Young-diagram inequalities for an SU(3) strip with two sites and one pentagon per cell

For each n ∈ ℤ, the sites aₙ and bₙ have three states (colours), P swaps two sites, and

H = Σₙ [P(aₙ, bₙ) + P(aₙ, aₙ₊₁) + 2 P(bₙ, bₙ₊₂)].

Bound the ground-state energy per cell, e, in exact rationals.

Bounds are rounded outwards (lower ones down, upper ones up), but values after ≈ are rounded to the nearest. The gap and percentages come from the printed bounds.

Averaged over n, let x = ⟨P(aₙ, bₙ)⟩, y = ⟨P(aₙ, aₙ₊₁)⟩ and z = ⟨P(bₙ, bₙ₊₂)⟩, so that e = x + y + 2z. A block here is two groups of sites, with one coupling inside each and one between them. The sum P(A) of all swaps in a group equals Σ(column − row) over the boxes of its Young diagram, which has at most three rows and is written by row lengths. The swaps across are P(A; B) = P(A ∪ B) − P(A) − P(B), and α⊗β → γ gives the diagrams of A, B and A ∪ B. A block's lowest level is a linear inequality on the means, and a linear program combines these.

Single bonds give x ≥ −1, y ≥ −1 and z ≥ −1, so e ≥ −1 − 1 − 2 = −4. Such blocks of three gain nothing in x, y and z alone.

Blocks of four sites:
- P(b₁, a₃, b₅; b₃) is least for [21]⊗[1] → [211], at −2 − 0 = −2, so x + 2z ≥ −2 (the last optimum had −3).
Then e = (x + 2z) + y ≥ −2 − 1 = −3. An optimal point is x = 0, y = −1, z = −1. Such blocks of five or six gain nothing in x, y and z alone.

Bring in the uncoupled p = ⟨P(aₙ, aₙ₊₂)⟩, which must cancel in the end:
- P(a₁, a₄; a₂, a₃) is least for [11]⊗[2] → [211], at −2 + 1 − 1 = −2, tied with [2]⊗[11] → [211] and [2]⊗[2] → [22], so y + p ≥ −1.
- 2P(a₁, a₃; a₂) − P(a₁, a₃) is least for [11]⊗[1] → [111], at 2(−3 + 1) − (−1) = −3, tied with [2]⊗[1] → [21], so 4y − p ≥ −3.
Then e = (x + 2z) + (1/5)(y + p) + (1/5)(4y − p) ≥ −2 − 1/5 − 3/5 = −14/5 = −2.8. An optimal point is x = 0, y = −4/5, z = −1, p = −1/5.

All two-group blocks of up to six among nine consecutive sites (ordered a₁, b₁, a₂, …), with 13 unknowns, stay at −14/5. The uncoupled p was picked with hindsight, by trying subsets of the means in this program's certificate.

From above, take products of antisymmetrized blocks. A swap is −1 inside one, and between blocks its mean is the chance of equal colours. Periods of 1, 2, 3 and 4 cells were searched.
- Single sites, repeated every three cells: give colour 1 to a₁, b₃, colour 2 to b₁, a₂ and colour 3 to b₂, a₃. Then x = 0, y = 0 and z = 0, so e ≤ 0.
- Pairs, repeated every three cells: antisymmetrize b₁b₃ in colours {1, 2} and a₂a₃ in colours {1, 2}; give colour 3 to a₁, b₂. Then x = (2×0 + 1/2)/3 = 1/6, y = (2×0 − 1)/3 = −1/3 and z = (−1 + 2×0)/3 = −1/3, so e ≤ −5/6 ≈ −0.8333.
- Up to three sites, repeated every three cells: antisymmetrize a₁a₂a₃ in a singlet and b₁b₃b₅ in a singlet. Then x = 1/3, y = (−2×1 + 1/3)/3 = −5/9 and z = (−2×1 + 1/3)/3 = −5/9, so e ≤ −4/3 ≈ −1.3333.

Numerically, weighted clusters of 9 sites certify e ≥ −2.639 (0.7 s), and a matrix-product state of bond dimension 32 certifies e ≤ −1.851 (4 s). The gap between the rational bounds −14/5 and −4/3 is 1.47, about 46% of the best upper bound's depth below the infinite-temperature energy of 4/3.

The matrix-product state has x = −0.122, y = −0.586, z = −0.571 and p = 0.155 (uncertified).

With coupling J on the z bonds, e = x + y + Jz. Keep to coupled pairs. Other blocks then matter too:
- P(a₁, b₂, a₃; a₂) is least for [21]⊗[1] → [211], at −2 − 0 = −2, so x + 2y ≥ −2.

J | optimal x, y, z | e ≥
0 to 1 | −1, −1/2, −1/2 | −3/2 − (1/2)J
1 to 4 | 0, −1, −1 | −1 − J